Temple's bound for He₃H₂⁷⁺ as an uneven chain

Nuclei 1–5, of charges 1, 2, 2, 2, 1, are fixed on the z axis at 0, 0.8, 2, 3.2 and 4.4. An electron in ℝ³, at distances r₁, …, r₅ from them, has H = −½Δ − 1/r₁ − 2/r₂ − 2/r₃ − 2/r₄ − 1/r₅ in atomic units. We enclose its ground energy E from a trial function's mean ⟨H⟩ and variance σ².

Bounds are rounded outwards (lower ones down, upper ones up), and gaps come from the printed numbers. Each basis's ⟨H⟩ and Eckart's numerator are rounded up, and ρ and Eckart's denominator down.

The point group is C∞v, and no two sites are equivalent. The distances, which the sums use unrounded, are
site | to 1 | to 2 | to 3 | to 4 | to 5 | others' charge/distance, summed | ⟨H⟩ in its 1s orbital
1 | 0 | 0.8 | 2 | 3.2 | 4.4 | 4.35 | −3.88
2 | 0.8 | 0 | 1.2 | 2.4 | 3.6 | 4.03 | −5.85
3 | 2 | 1.2 | 0 | 1.2 | 2.4 | 4.25 | −6.16
4 | 3.2 | 2.4 | 1.2 | 0 | 1.2 | 3.65 | −5.58
5 | 4.4 | 3.6 | 2.4 | 1.2 | 0 | 3.28 | −3.42

The ground state has no node, so the group leaves it unchanged, and all trial functions below are invariant too. If ρ is at most the next level of that symmetry, then ⟨(H−E)(H−ρ)⟩ ≥ 0, so E ≥ ⟨H⟩ − σ²/(ρ − ⟨H⟩) once ⟨H⟩ < ρ. Birman–Schwinger with N Sturmian shells on each of the 5 sites and a bounded tail certifies these floors under the first three such levels:
N | lowest | second | third | time
2 | −8.52 | −8.23 | −7.80 | 20 ms
4 | −6.84 | −6.23 | −5.47 | 20 ms
6 | −6.59 | −5.84 | −4.98 | 30 ms
8 | −6.53 | −5.74 | −4.85 | 50 ms
12 | −6.50 | −5.69 | −4.79 | 0.1 s
20 | −6.487 | −5.671 | −4.762 | 1.3 s
So take ρ = −5.68.

As a first trial function u, add up
e^(−4r₁²);
e^(−0.5r₂²) + 7e^(−4r₂²);
3e^(−0.5r₃²) + 10e^(−4r₃²);
5e^(−4r₄²).
With T = −½Δ and V = T − H, normalized u has ⟨T⟩ = 1.880, ⟨V⟩ = 8.130, ‖Tu‖² = 13.31, 2⟨Tu,Vu⟩ = 48.52 and ⟨V²⟩ = 81.15. So ⟨H⟩ is in [−6.250, −6.249] and σ² = ‖Hu‖² − ⟨H⟩² ≈ 13.31 − 48.52 + 81.15 − 39.06, from unrounded integrals, is at most 6.88, which gives E ≥ −6.250 − 6.88/0.569 ≥ −18.4.

Now give each site Gaussians with exponents 0.1×2.5ʲ, j = 0–31 for s, 1–10 for p, 1–6 for d and 2–4 for f, and keep their combinations of that symmetry; the interval integrals take 7.8 s. Temple uses the Ritz vector, and Lehmann's bound is Temple's maximized over the basis, which grows in j or in angular momentum, whichever gives the smaller σ². The split is the percentage of σ² within 0.06 of a site, from 0.06 to 0.6, and beyond 0.6 (uncertified).
basis | size | ⟨H⟩ | σ² ≤ | split | Temple | Lehmann | its gap/(−E)
s, j≤3 | 20 | −6.259 | 5.60 | 39/53/8 | −15.94 | −15.24 | 139%
s, j≤6 | 35 | −6.466 | 3.66 | 85/14/1 | −11.13 | −10.43 | 61%
s, j≤10 | 55 | −6.472 | 0.816 | 86/9/5 | −7.51 | −7.44 | 15%
s, j≤15 | 80 | −6.472 | 0.188 | 40/37/23 | −6.71 | −6.70 | 3.5%
sp, j≤15 | 130 | −6.481 | 0.107 | 71/20/9 | −6.62 | −6.61 | 2.0%
sp, j≤20 | 155 | −6.4811 | 0.0395 | 22/54/24 | −6.531 | −6.524 | 0.66%
spd, j≤20 | 185 | −6.48267 | 0.00788 | 94/4/2 | −6.4925 | −6.4922 | 0.15%
spd, j≤25 | 210 | −6.48267 | 0.00135 | 67/23/10 | −6.4844 | −6.4840 | 0.021%
spd, j≤31 | 240 | −6.482679 | 0.000629 | 29/49/22 | −6.48347 | −6.48314 | 0.0071%
spdf, j≤31 | 255 | −6.482682 | 0.000444 | 32/45/23 | −6.48324 | −6.48298 | 0.0046%
In the last row Temple's bound is 0.000444/0.803 ≈ 0.00055 under ⟨H⟩, and beats the Sturmian floor −6.487.

Raising the top exponent from 9.1×10⁶ to 8.9×10⁸ divides σ² by 5.8 and lifts Temple's bound by 0.0081, while the unrounded ⟨H⟩ moves by less than 10⁻⁹. A missing cusp costs variance in proportion to (charge × ψ)² at the site. The best ψ has |ψ| = 0.19 at {1}, |ψ| = 0.92 at {2}, |ψ| = 1.4 at {3}, |ψ| = 0.62 at {4} and |ψ| = 0.039 at {5}, which, counting every site, predicts shares of <1%, 26%, 61%, 12% and <1%; within 0.06 of the sites, the row spd, j≤20 has <1%, 27%, 60%, 12% and <1%.

Leaving out some of the 255 functions moves the two unrounded bounds as follows:
left out | ⟨H⟩ rises by | Lehmann falls by
j>10 | 2.7×10⁻⁵ | 0.82
exponents up to 0.25 | 6.7×10⁻⁶ | 4.1×10⁻⁵
p | 0.00065 | 0.019
d | 0.00018 | 0.0067
f | 3.2×10⁻⁶ | 0.00016
those on {1} | 0.00053 | 0.0031
those on {2} | 0.040 | 0.014
those on {3} | 0.13 | 0.65
those on {4} | 0.024 | 0.0090
those on {5} | 4.8×10⁻⁵ | 0.00082

The second level's floor from N = 2, −8.23, is under E itself and can't serve as ρ. With ρ = −6.23 from N = 4, Temple's last gap would be 0.0018 in place of 0.00055. Lehmann's method with two levels under ρ = −4.77 gives E ≥ −6.48282. Its floor for the second level of this symmetry, with the second Ritz value, puts that level in [−5.66575, −5.66554], which is [0.81693, 0.81728] above E. By Eckart's inequality, at most (⟨H⟩ − E)/(ρ − E) ≤ 0.00014/0.802 ≤ 0.00018 of the last Ritz vector's squared norm lies outside the true state. Altogether −6.48282 ≤ E ≤ −6.482682.